Density-matrix bounds for carbon disulfide (CS₂) as S1–C–S2 bends, (8e, 8o)

The model geometry is linear, with these bond lengths in Å: each C–S 1.56. From there the angle S1–C–S2 is set to θ = 90°, 105°, 120°, 135°, 150°, 165° and 180°. At each point H is the Coulomb Hamiltonian of 8 electrons in the 8 natural orbitals of a ¹A₁ CASSCF/def2-SVP solution, with 15 inner orbitals (6 a₁, 2 a₂, 1 b₁, 6 b₂) kept full. This finite model is defined by its integrals in double precision, and its lower bounds say nothing about the continuum.

Orbitals at 165° (C2v labels; main atomic weights):
1 (b₂): σ(C–S); S 3p 50%, C 2p 48%
2 (a₁): σ(C–S); S 3p 51%, C 2s 42%
3 (b₁): π(C–S); S 3p 55%, C 2p 43%
4 (a₁): in-plane π(C–S); S 3p 54%, C 2p 40%
5 (a₁): in-plane π*(C–S); C 2p 50%, S 3p 44%
6 (b₁): π*(C–S); C 2p 53%, S 3p 43%
7 (a₁): σ*(C–S); S 3p 46%, C 2s 39%
8 (b₂): σ*(C–S); S 3p 42%, C 2p 37%

E(θ) is H's lowest singlet eigenvalue, in millihartree (mEh) from −832.629 hartree. The correlation energy will mean its depth below the restricted Hartree–Fock solution of H that is reached from Φ, the closed-shell determinant of these orbitals with most weight in that state. How do the lower bounds hold up along this path, and do MP2 or coupled cluster fall below them?

Energy bounds are rounded outwards (lower ones down, upper ones up), and MP2, CCSD and CCSD(T) energies towards E. The bounds' gaps, and the percentages that follow, come from the printed numbers.

⟨H⟩ is linear in the one- and two-electron density matrices (the moments), so its minimum under conditions that every state obeys is a lower bound, here certified in interval arithmetic. The minimizing moments are called the optimum. With annihilators a, occupations n = a†a and their total N, ⟨B†B⟩ ≥ 0 for any linear combination B of monomials aa (D), a†a† (Q) or a†a (G). For aaa (T1) or a†aa (T2), the three-electron terms cancel in ⟨B†B + BB†⟩ ≥ 0. The moments are spin-invariant, and obey the sum rules ⟨X(N − 8)⟩ = ⟨XS_z⟩ = 0 for X = 1 or a†a.

Full CI gives the trial state Ψ (¹A₁), which is numerically exact, so the gaps below are the lower bounds' own slack.
θ | natural occupations | weight of Φ | correlation energy | E ≤
90° | 1.98 1.97 1.96 1.91 0.08 0.05 0.03 0.02 | 0.92 | 118 | 244.125
105° | 1.98 1.97 1.96 1.93 0.07 0.04 0.02 0.02 | 0.92 | 112 | 85.073
120° | 1.98 1.98 1.96 1.94 0.06 0.04 0.02 0.02 | 0.93 | 108 | −3.362
135° | 1.98 1.98 1.96 1.95 0.05 0.04 0.02 0.02 | 0.94 | 104 | −54.578
150° | 1.98 1.98 1.96 1.96 0.05 0.04 0.02 0.02 | 0.94 | 102 | −84.581
165° | 1.98 1.98 1.96 1.96 0.04 0.04 0.02 0.02 | 0.94 | 100 | −100.541
180° | 1.98 1.98 1.96 1.96 0.04 0.04 0.02 0.02 | 0.94 | 99.7 | −105.543

Lower bounds, with each gap as a share of the correlation energy:
θ | DQ | DQG | DQG+T1 | DQG+T1+T2
90° | −557 (679%) | 231.29 (11%) | 238.91 (4.4%) | 243.500 (0.53%)
105° | −678 (681%) | 72.86 (11%) | 80.35 (4.2%) | 84.501 (0.51%)
120° | −746 (688%) | −14.89 (11%) | −7.74 (4.1%) | −3.890 (0.49%)
135° | −786 (703%) | −65.47 (10%) | −58.69 (4.0%) | −55.071 (0.47%)
150° | −809 (710%) | −95.01 (10%) | −88.51 (3.9%) | −85.048 (0.46%)
165° | −822 (721%) | −110.67 (10%) | −104.38 (3.8%) | −100.993 (0.45%)
180° | −826 (723%) | −115.56 (10%) | −109.35 (3.8%) | −105.990 (0.45%)
mean seconds | 0.09 | 0.2 | 0.4 | 2.1

Next is the DQG optimum, uncertified. An eigenvalue is the least value of a condition's mean square over B with coefficients of norm 1 (– if above −10⁻⁵).
θ | DQG gap | largest difference from Ψ's occupations | T1 eigenvalue | T2 eigenvalue | gap closed by T1
90° | 12.835 | 0.013 | −0.0092 | −0.015 | 59%
105° | 12.213 | 0.011 | −0.0087 | −0.014 | 61%
120° | 11.528 | 0.0096 | −0.0082 | −0.012 | 62%
135° | 10.892 | 0.0081 | −0.0080 | −0.012 | 62%
150° | 10.429 | 0.0074 | −0.0079 | −0.011 | 62%
165° | 10.129 | 0.0069 | −0.0078 | −0.010 | 62%
180° | 10.017 | 0.0065 | −0.0078 | −0.010 | 62%

At 90°, where the DQG gap is largest in mEh, Ψ has the leading weights |22220000⟩ 0.917, |22202000⟩ 0.026, |22111100⟩ 0.014 (digits are occupations of that point's natural orbitals, in order). The DQG optimum violates T1, for example on orbitals 4 [in-plane π(C–S)], 5 [in-plane π*(C–S)] and 6 [π*(C–S)]. Take B₁ = a₆↑a₅↑a₄↓ and B₂ = a₆↓a₅↑a₄↑ (braces are anticommutators).
rounded mean of | Ψ | DQG
{B₁†, B₁} = n₄↓n₅↑n₆↑ + (1−n₄↓)(1−n₅↑)(1−n₆↑) = 1 − n₄↓ − n₅↑ − n₆↑ + n₄↓n₅↑ + n₄↓n₆↑ + n₅↑n₆↑ | 0.0076 | 0.0015
{B₂†, B₂} = n₄↑n₅↑n₆↓ + (1−n₄↑)(1−n₅↑)(1−n₆↓) | 0.0033 | 0.0003
{B₁†, B₂} = [n₅↑ + (1−n₅↑)]a†₄↓a†₆↑a₆↓a₄↑ = a†₄↓a†₆↑a₆↓a₄↑ | 0.0023 | 0.0040
In the last column the cross term's size exceeds the Cauchy–Schwarz limit √(0.0015×0.0003) = 0.0007. For B = B₁ − B₂, ⟨B†B + BB†⟩ = 0.0015 + 0.0003 − 2×0.0040 = −0.0062, against 0.0063 in Ψ. Alone, this 2×2 block gives E ≥ 231.37, closing 0.6% of the gap.

That optimum also violates T2, for example on orbitals 3 [π(C–S)], 4 [in-plane π(C–S)] and 6 [π*(C–S)]. Take B₁ = a†₄↓a₄↑a₃↑ and B₂ = a†₆↓a₆↑a₃↑.
rounded mean of | Ψ | DQG
{B₁†, B₁} = n₃↑n₄↑(1−n₄↓) + (1−n₃↑)(1−n₄↑)n₄↓ = n₄↓ + n₃↑n₄↑ − n₃↑n₄↓ − n₄↑n₄↓ | 0.0080 | 0.0024
{B₂†, B₂} = n₃↑n₆↑(1−n₆↓) + (1−n₃↑)(1−n₆↑)n₆↓ | 0.0032 | 0.0009
{B₁†, B₂} = [n₃↑ + (1−n₃↑)]a†₄↑a†₆↓a₆↑a₄↓ = a†₄↑a†₆↓a₆↑a₄↓ | 0.0023 | 0.0040
In the last column the cross term's size exceeds the Cauchy–Schwarz limit √(0.0024×0.0009) = 0.0015. For B = B₁ − B₂, ⟨B†B + BB†⟩ = 0.0024 + 0.0009 − 2×0.0040 = −0.0047, against 0.0066 in Ψ. Alone, this 2×2 block gives E ≥ 231.35, closing 0.5% of the gap.

At 165°, Ψ has the leading weights |22220000⟩ 0.942, |22111100⟩ 0.0098, |22202000⟩ 0.0081. The DQG optimum violates T2, for example on orbitals 1, 2 [σ(C–S)] and 7, 8 [σ*(C–S)]. Take B₁ = a†₂↓a₇↑a₁↑ and B₂ = a†₂↓a₈↑a₂↑.
rounded mean of | Ψ | DQG
{B₁†, B₁} = n₁↑(1−n₂↓)n₇↑ + (1−n₁↑)n₂↓(1−n₇↑) = n₂↓ − n₁↑n₂↓ + n₁↑n₇↑ − n₂↓n₇↑ | 0.0099 | 0.0080
{B₂†, B₂} = n₂↑(1−n₂↓)n₈↑ + (1−n₂↑)n₂↓(1−n₈↑) | 0.0079 | 0.0045
{B₁†, B₂} = [(1−n₂↓) + n₂↓]a†₁↑a†₇↑a₈↑a₂↑ = a†₁↑a†₇↑a₈↑a₂↑ | −0.0077 | −0.0078
In the last column the cross term's size exceeds the Cauchy–Schwarz limit √(0.0080×0.0045) = 0.0060. For B = B₁ + B₂, ⟨B†B + BB†⟩ = 0.0080 + 0.0045 − 2×0.0078 = −0.0031, against 0.0024 in Ψ. Alone, this 2×2 block gives E ≥ −110.46, closing 2.1% of the gap.

That optimum also violates T1, for example on orbitals 2 [σ(C–S)], 4 [in-plane π(C–S)] and 5 [in-plane π*(C–S)]. Take B₁ = a₄↑a₂↓a₂↑ and B₂ = a₅↓a₅↑a₄↑.
rounded mean of | Ψ | DQG
{B₁†, B₁} = n₂↑n₂↓n₄↑ + (1−n₂↑)(1−n₂↓)(1−n₄↑) = 1 − n₂↑ − n₂↓ − n₄↑ + n₂↑n₂↓ + n₂↑n₄↑ + n₂↓n₄↑ | 0.9644 | 0.9700
{B₂†, B₂} = n₄↑n₅↑n₅↓ + (1−n₄↑)(1−n₅↑)(1−n₅↓) | 0.0016 | 0.0016
{B₁†, B₂} = [n₄↑ + (1−n₄↑)]a†₂↑a†₂↓a₅↓a₅↑ = a†₂↑a†₂↓a₅↓a₅↑ | −0.0292 | −0.0547
In the last column the cross term's size exceeds the Cauchy–Schwarz limit √(0.9700×0.0016) = 0.0394. For B = B₁ + 13B₂, ⟨B†B + BB†⟩ = 0.9700 + 169×0.0016 − 26×0.0547 = −0.1818, against 0.4756 in Ψ. Alone, this 2×2 block gains next to nothing.

At 180°, Ψ has the leading weights |22220000⟩ 0.942, |22111100⟩ 0.0097, |22022000⟩ 0.0069. The DQG optimum violates T2, for example on orbitals 1, 2 [σ(C–S)] and 7, 8 [σ*(C–S)]. Take B₁ = a†₂↓a₇↑a₁↑ and B₂ = a†₂↓a₈↑a₂↑.
rounded mean of | Ψ | DQG
{B₁†, B₁} = n₁↑(1−n₂↓)n₇↑ + (1−n₁↑)n₂↓(1−n₇↑) = n₂↓ − n₁↑n₂↓ + n₁↑n₇↑ − n₂↓n₇↑ | 0.0094 | 0.0070
{B₂†, B₂} = n₂↑(1−n₂↓)n₈↑ + (1−n₂↑)n₂↓(1−n₈↑) | 0.0085 | 0.0045
{B₁†, B₂} = [(1−n₂↓) + n₂↓]a†₁↑a†₇↑a₈↑a₂↑ = a†₁↑a†₇↑a₈↑a₂↑ | 0.0078 | 0.0078
In the last column the cross term's size exceeds the Cauchy–Schwarz limit √(0.0070×0.0045) = 0.0056. For B = B₁ − B₂, ⟨B†B + BB†⟩ = 0.0070 + 0.0045 − 2×0.0078 = −0.0041, against 0.0023 in Ψ. Alone, this 2×2 block, the better of two tried, gives E ≥ −115.27, closing 2.9% of the gap.

MP2, CCSD (iterated from the CISD amplitudes) and CCSD(T) are floating-point values for the same H, on the restricted Hartree–Fock solution that Φ relaxes to.
θ | HOMO–LUMO gap (hartree) | MP2 | CCSD | CCSD(T)
90° | 0.53 | 250.2 | 246.9 | 245.18
105° | 0.56 | 90.3 | 87.4 | 86.00
120° | 0.60 | 1.3 | −1.3 | −2.55
135° | 0.63 | −50.4 | −52.65 | −53.85
150° | 0.67 | −80.7 | −82.76 | −83.92
165° | 0.69 | −96.9 | −98.78 | −99.91
180° | 0.70 | −102.0 | −103.80 | −104.92
All the values shown lie above the upper bounds, and so above E.

One point's lower bound and another's upper bound enclose E(90°) − E(180°), which the trial energies put at 349.668.
conditions | at least | at most | width over that
DQG | 231.29 − (−105.543) = 336.833 | 244.125 − (−115.56) = 359.685 | 6.5%
DQG+T1 | 238.91 − (−105.543) = 344.453 | 244.125 − (−109.35) = 353.475 | 2.6%
DQG+T1+T2 | 243.500 − (−105.543) = 349.043 | 244.125 − (−105.990) = 350.115 | 0.31%
DQG+T1 proves that 180° is the lowest of these points in this orbital space, whereas DQG cannot rule out 165°.